31 particles with the Yukawa repulsion exp(−5r)/r in a periodic 3D cell

31 identical classical particles lie in a periodic cell of volume 31, which is the primitive cell of a bcc lattice. They and their images interact by v(r) = exp(−5r)/r. Enclose e₀, the least value of the energy per particle e.

Bounds are rounded outwards (lower ones down, upper ones up). Gaps come from the printed bounds.

The edges are 3.428, 3.428, 3.428, and the wave exp(2πik·x) with indices (n₁ n₂ n₃) has k² = q/7.832, where q = n₁² + n₂² + n₃² + n₁n₂ + n₁n₃ + n₂n₃. Take Ewald's split v = s + w with s = ∫ exp(−τr²) exp(−6.25/τ) dτ/√(πτ) over τ > π, and let a hat denote the Fourier transform. Then e = b + ½ Σ s(r) + ½ Σ m ŵ(k). The first sum is over a particle's partners and images, averaged over particles, and the second over k ≠ 0, with m = |Σ exp(2πik·x)|²/961. The constant is b = [ŵ(0) − w(0)]/2 = 0.012788. Both sums are nonnegative, so e₀ ≥ 0.01278.

A Bravais lattice fits if its reciprocal basis has integer indices with determinant ±31. The best found are:
basis | q | first three r (partners) | ½ Σ s | ½ Σ m ŵ | e, at most
(1 0 2) (3 −1 −3) (1 3 −2) | 7, 10, 9 | 0.995 (2), 0.997 (2), 1.175 (2) | 0.006925 | 0.003312 | 0.02303
(1 0 2) (3 1 −2) (3 −3 −1) | 7, 9, 10 | 0.962 (2), 1.061 (2), 1.133 (2) | 0.006963 | 0.003313 | 0.02307
(1 0 2) (2 −3 −1) (2 2 −3) | 7, 9, 9 | 0.938 (2), 1.011 (2), 1.147 (2) | 0.0079823 | 0.0035602 | 0.02434
(1 1 −3) (2 1 1) (4 −2 −1) | 6, 11, 11 | 1.005 (6), 1.282 (6), 1.629 (6) | 0.00790 | 0.00390 | 0.02459
The best of 304 numerical descents is lower by 0.00141. A particle's nearest partners average 0.13 at 0.95, 1.03 at 0.98–1.02, 9.1 at 1.04–1.21, 0.77 at 1.23–1.24, 0.13 at 1.26 and 0.13 at 1.27, and its verified energy gives e₀ ≤ 0.02162.

Following Delsarte and Yudin, move a function g(x) = Σ g_k cos(2πk·x)/31 from the first sum to the second. Both stay nonnegative if g lies below s summed over images and g_k ≥ −ŵ(k), and the bound rises by [g₀ − g(0)]/2. Linear programs find g, and Taylor bounds on boxes prove the inequality. Gaps are relative to the 0.00883 between b and the upper bound. Unused waves have g_k = 0, so their ½ Σ m ŵ is dropped, which is listed for the best trial on the same scale. The relaxed (dual) optimum can give an unused wave an impossible m ≤ −0.002, and the first with k² < 5.5 is named.
q up to | waves | lower bound | gap | dropped | violated | seconds
2 | 18 | 0.01331 | 94% | 33% | m(2 0 −1) = −0.26 | 0.2
5 | 78 | 0.01673 | 55% | 32% | m(3 −1 −1) = −0.35 | 0.2
9 | 176 | 0.01776 | 44% | 7.3% | m(3 2 −2) = −0.037 | 0.5
19 | 530 | 0.02040 | 14% | under 0.1% | m(5 0 −1) = −0.12 | 0.6
28 | 934 | 0.02047 | 13% | under 0.1% | m(6 0 −1) = −0.0058 | 1.9
38 | 1432 | 0.02047 | 13% | under 0.1% | m(7 0 −2) = −0.038 | 1.8
So 0.02047 ≤ e₀ ≤ 0.02162.

Some waves of the best certificate, with m averaged over those related by symmetry (uncertified; 0 means zero within the solvers' tolerance):
indices | number | q | k | ŵ | ŵ + g_k | m, relaxed | m, trial
(1 0 0) | 12 | 1 | 0.357 | 0.0383 | 0.0546 | 0 | 4×10⁻⁵
(1 1 −1) | 6 | 2 | 0.505 | 0.0220 | 0.0310 | 0 | 3×10⁻⁵
(2 0 −1) | 24 | 3 | 0.619 | 0.0129 | 0.0175 | 0 | 0.0001
(2 0 0) | 12 | 4 | 0.715 | 0.00765 | 0.00957 | 0 | 0.00062
(2 1 −1) | 24 | 5 | 0.799 | 0.00461 | 0.00476 | 0 | 0.0002
(3 −1 −1) | 8 | 6 | 0.875 | 0.00280 | 0.00224 | 0 | 0.0001
(3 0 −1) | 48 | 7 | 0.945 | 0.00172 | 0.000923 | 0 | 0.0026
(2 2 −2) | 6 | 8 | 1.011 | 0.00106 | 5.7×10⁻⁵ | 0 | 0.087
(3 0 0) | 12 | 9 | 1.072 | 0.000661 | 0 | 0.14 | 0.074
(3 1 −2) | 24 | 9 | 1.072 | 0.000661 | 0 | 0.054 | 0.19
(3 1 −1) | 24 | 10 | 1.130 | 0.000413 | 0 | 0.25 | 0.021
(4 −1 −1) | 24 | 11 | 1.185 | 0.000259 | 0 | 0.022 | 0.10
(4 0 −2) | 24 | 12 | 1.238 | 0.000163 | 0 | 0.16 | 0.040
(3 2 −2) | 24 | 13 | 1.288 | 0.000103 | 0 | 0.0031 | 0.0034
(4 0 −1) | 48 | 13 | 1.288 | 0.000103 | 0 | 0.0025 | 0.044
(5 0 −2) | 48 | 19 | 1.557 | 6.98×10⁻⁶ | 0.00011 | 0 | 0.023
Over all waves, and from unrounded values, the trial's ½ Σ (ŵ + g_k) m is 31% of the gap, with 5% from (5 0 −2), and its pairs' s − g is the rest.

The infinite fcc crystal has e = 0.02063. That lies within the enclosure, so no frustration is proved.